Be³⁺ at the tip of a cone, m = 1: a lower bound from the local energy, built term by term

An electron moves at distance r from a nucleus of charge 4 fixed at the origin. A hard wall confines it to z ≥ −0.5r. E is the lowest level with angular momentum 1 about the z axis. In atomic units
  H = −∇²/2 + V, with V = −4/r.
A large variational calculation gives E ≈ −1.36138 (computed), and the continuum for this symmetry starts at 0. The task is to prove a lower bound without a basis set.

The configurations are |z| ≤ r with z ≥ −0.5r. The lowest state is unique and has no nodes beyond those that its symmetry forces, so it is χ times a function of r and z, where χ = x + iy. As ∇²χ = 0, ∇²(χf) = χΔf, where Δf = ∇²f + 2∇χ·∇f/χ. Then
  |∇r|² = 1, |∇z|² = 1, ∇r·∇z = z/r, Δr = 4/r, Δz = 0.

The local energy of φ = χ exp(−S) is
  W = Hφ/φ = V + ΔS/2 − |∇S|²/2.
For any state ψ of this form, integration by parts gives ⟨ψ|H − W|ψ⟩ = ∫|∇ψ − ψ∇φ/φ|²/2 ≥ 0, so E ≥ inf W (Barta's inequality). Here S must be finite inside the region. It may have cusps, but no kink across a surface, which would add a delta function to W. W is concave in the coefficients of S, so optimizing them is a convex problem with one constraint for each configuration, and only a few constraints are active. Adding a multiple of f to S changes W at the rate Δf/2 − ∇S·∇f. It can raise the best bound by at most its coefficient times the sum of these rates, weighted by the active constraints' Lagrange multipliers. Limits are for ε → 0⁺. Where W diverges, the constraint is that its leading coefficient is not negative, and the rates are those of that coefficient. The rates use the printed coefficients. Multipliers and optimized values are only computed. The multipliers add up to 1, apart from those where W diverges, and negligible ones are left out. “Proved” means that W ≥ the bound, with its denominators cleared, was verified rigorously for all configurations by Bernstein subdivision. Proved bounds are rounded down, and the gaps and their percentages come from the bounds and E as printed.

Start with S = αr + β ln(r) + γ ln(0.5r + z), for which
  W = 3β/(2r²) + 2(α − 2)/r + γ/(r(0.5r + z)) − (4γ² + 5γ)/(8(0.5r + z)²) − γz/(2r(0.5r + z)²) − (β/r + α + 0.5γ/(0.5r + z))²/2 − γz(β/r + α + 0.5γ/(0.5r + z))/(r(0.5r + z)).
With γ = −0.5, β = 0.2 and α = 1.74, E ≥ −1.514 is proved, which leaves a gap of 0.15 to the computed E.
At the optimum, the active constraints are:
  (1) r = 1, z = 0 (at 90° to +z): multiplier 0.71
  (2) r = 4, z = 0 (at 90° to +z): multiplier 0.15
  (3) r = 1/ε, z = 1/ε (far away, along +z): W → −α²/2, multiplier 0.14

Each new term comes from a scan of simple ones, with constants sized from the variational wave function. Every candidate in turn is added, with all the coefficients roughly optimized, and one is picked by how much of the gap it closes, with a penalty for a long Δf. The other candidates shown are sampled afterwards, favouring those that gain, but leaving out any that beat it or nearly tie. Pairs of the candidates shown are tried too, though some may be skipped. A pair is kept only if it looks clearly better than those tried that include the term picked and have no tiny coefficient. The search also tries dropping a term that it added earlier, or changing any constant in it. These tries are reported only when they are adopted.

Round 1. About 55 candidates are tried for a term δf, including these:
  f = z⁴/r⁴, Δf = 12z²/r⁴ − 28z⁴/r⁶.
  f = z³/r², Δf = 6z/r² − 14z³/r⁴.
  f = z/(2 + r)², Δf = 6z/(2 + r)⁴ − 12z/(r(2 + r)³).
  f = ln(2r − z), Δf = 8/(r(2r − z)) − 5/(2r − z)² + 4z/(r(2r − z)²).
  f = z³/(2 + r)², Δf = 6z/(2 + r)² − 20z³/(r(2 + r)³) + 6z³/(2 + r)⁴.
  f = ln(r + z), Δf = 2/(r(r + z)).
With all the coefficients optimized again:
  f | rates at (1), (2), (3) | weighted sum | best δ | bound
  z⁴/r⁴ | 0, 0, 0 | 0 | no gain (meaning under about 1% of what is left to gain)
  z³/r² | 0, 0, −1.7 | −0.24 | no gain
  z/(2 + r)² | 0.11, 0.0069, 0 | 0.079 | 0.69 | −1.471
  ln(2r − z) | −0.57, −0.36, 0 | −0.46 | −0.11 | −1.469
  z³/(2 + r)² | 0, 0, −1.7 | −0.24 | no gain
  ln(r + z) | 0.56, −0.29, 0 | 0.35 | 0.56 | −1.368
Keep ln(r + z), so that S = αr + β ln(r) + γ ln(0.5r + z) + δ ln(r + z).
With δ = 0.56, γ = −0.9559, β = −0.022 and α = 1.6542, E ≥ −1.3684 is proved, which leaves a gap of 0.0070.
At the optimum, the active constraints are:
  (1) r = 1.44, z = 1.44 (along +z): multiplier 0.698
  (2) r = 1/ε, z = 1/ε (far away, along +z): W → −α²/2, multiplier 0.14
  (3) r = 0.84, z = −0.14 (at 100° to +z): multiplier 0.13
  (4) r = 0.66, z = 0.66 (along +z): multiplier 0.03
  (5) r = 2.2, z = −0.4 (at 100° to +z): multiplier 0.002
Constraint (1) lies on z = r, where
  W = (9β + γ + 3δ)/(6r²) + 2(α − 2)/r − (β/r + γ/r + δ/r + α)²/2.

Round 2. About 50 candidates are tried for a term ηf, including these:
  f = z/r, Δf = −4z/r³.
  f = z³/r³, Δf = 6z/r³ − 18z³/r⁵.
  f = z³/r².
  f = ln(0.3 + r − z), Δf = 4/(r(0.3 + r − z)) − 2/(0.3 + r − z)² + 2z/(r(0.3 + r − z)²).
  f = rz, Δf = 6z/r. It makes ε²W → −2η² at r = 1/ε, z = 1/ε, so η = 0.
  f = ln(5 + r), Δf = 4/(r(5 + r)) − 1/(5 + r)².
With all the coefficients optimized again:
  f | rates at (1), (2), (3), (4), (5) | weighted sum | best η | bound
  z/r | −0.96, 0, 3.5, −4.6, 0.54 | −0.35 | −0.023 | −1.3629
  z³/r³ | −2.9, 0, −0.40, −14, −0.056 | −2.5 | −0.0028 | −1.3654
  z³/r² | −4.1, −1.7, −0.34, −7.1, −0.12 | −3.4 | −0.0020 | −1.3663
  ln(0.3 + r − z) | 4.6, 0, −1.9, 10, −0.78 | 3.3 | 0.0023 | −1.3668
  ln(5 + r) | −0.0082, 0, 0.19, 0.34, −0.087 | 0.029 | no gain
Keep z/r, so that S = αr + β ln(r) + γ ln(0.5r + z) + δ ln(r + z) + ηz/r.
With η = −0.023, δ = 0.634, γ = −0.98818, β = −0.0685 and α = 1.651, E ≥ −1.36295 is proved, which leaves a gap of 0.0016.
At the optimum, the active constraints are:
  (1) r = 1.5, z = 0.67 (at 63° to +z): multiplier 0.6297
  (2) r = 2.05, z = −0.59 (at 107° to +z): multiplier 0.21
  (3) r = 0.63, z = 0.28 (at 64° to +z): multiplier 0.1
  (4) r = 1/ε, z = 1/ε (far away, along +z): W → −α²/2, multiplier 0.06
  (5) r = 1, z = −0.3 (at 107° to +z): multiplier 0.0003

Round 3. About 50 candidates are tried for a term ζf, including these:
  f = z³/r².
  f = z²/r², Δf = 2/r² − 10z²/r⁴.
  f = 1/(10 + r + z), Δf = −40/(r(10 + r + z)³).
  f = 1/(1 + r − z), Δf = −4/(r(1 + r − z)³).
With all the coefficients optimized again:
  f | rates at (1), (2), (3), (4), (5) | weighted sum | best ζ | bound
  z³/r² | 0.56, 0.12, 1.5, −1.7, 0.32 | 0.43 | 0.00017 | −1.36291
  z²/r² | 0.20, −0.34, 1.2, 0, −1.7 | 0.17 | 0.0065 | −1.36200
  1/(10 + r + z) | 0.0037, −0.012, −0.019, 0, −0.041 | −0.0021 | no gain
  1/(1 + r − z) | 0.11, 0.25, −0.55, 0, 0.84 | 0.067 | no gain
Keep z²/r², so that S = αr + β ln(r) + γ ln(0.5r + z) + δ ln(r + z) + ηz/r + ζz²/r².
With ζ = 0.0065, η = −0.047, δ = 0.6696, γ = −0.99499, β = −0.09817 and α = 1.65046, E ≥ −1.36202 is proved, which leaves a gap of 0.00064.
At the optimum, the active constraints are:
  (1) r = 3.1, z = 0.9 (at 73° to +z): multiplier 0.3991
  (2) r = 0.92, z = 0.28 (at 72° to +z): multiplier 0.36
  (3) r = 1.44, z = 1.44 (along +z): multiplier 0.2
  (4) r = 1.36, z = −0.45 (at 109° to +z): multiplier 0.03
  (5) r = 7, z = −2.3 (at 109° to +z): multiplier 0.01
  (6) r = 0.3, z = −0.1 (at 109° to +z): multiplier 0.0009

Round 4. About 50 candidates are tried for a term κf, including these:
  f = ln(0.3 + r − z).
  f = ln(3 + r + z), Δf = 4/(r(3 + r + z)) − 2/(3 + r + z)² − 2z/(r(3 + r + z)²).
  f = z⁴/r⁴.
  f = z³/r³.
  f = r² − z², Δf = 8. It makes εW → −20κ² at r = 1/ε, z = 1/ε − 5, so κ = 0.
With all the coefficients optimized again:
  f | rates at (1), (2), (3), (4), (5), (6) | weighted sum | best κ | bound
  ln(0.3 + r − z) | −0.38, −0.16, 4.6, −2.0, −0.27, −15 | 0.63 | no gain
  ln(3 + r + z) | −0.180, 0.254, −0.283, 0.929, −0.0325, 6.61 | −0.0035 | no gain
  z⁴/r⁴ | 0.050, 0.61, −3.9, −0.080, −0.0027, −1.9 | −0.54 | −0.0012 | −1.36162
  z³/r³ | 0.087, 1.0, −2.9, 0.42, 0.015, 9.1 | −0.16 | −0.0041 | −1.36154
Keep z³/r³, so that S = αr + β ln(r) + γ ln(0.5r + z) + δ ln(r + z) + ηz/r + ζz²/r² + κz³/r³.
With κ = −0.004, ζ = 0.02, η = −0.0802, δ = 0.7082, γ = −0.99833, β = −0.13385 and α = 1.650175, E ≥ −1.361543 is proved, which leaves a gap of 0.00016.

In all, S = 1.650175r − 0.13385 ln(r) − 0.99833 ln(0.5r + z) + 0.7082 ln(r + z) − 0.0802z/r + 0.02z²/r² − 0.004z³/r³
gives E ≥ −1.361543. The gap is 0.11% of the first one, and 0.012% of the binding energy. Optimized, all the terms give −1.361539, and leaving out one that was added earlier would give:
  without ln(r + z): −1.3725
  without z/r: −1.36284
  without z²/r²: −1.36230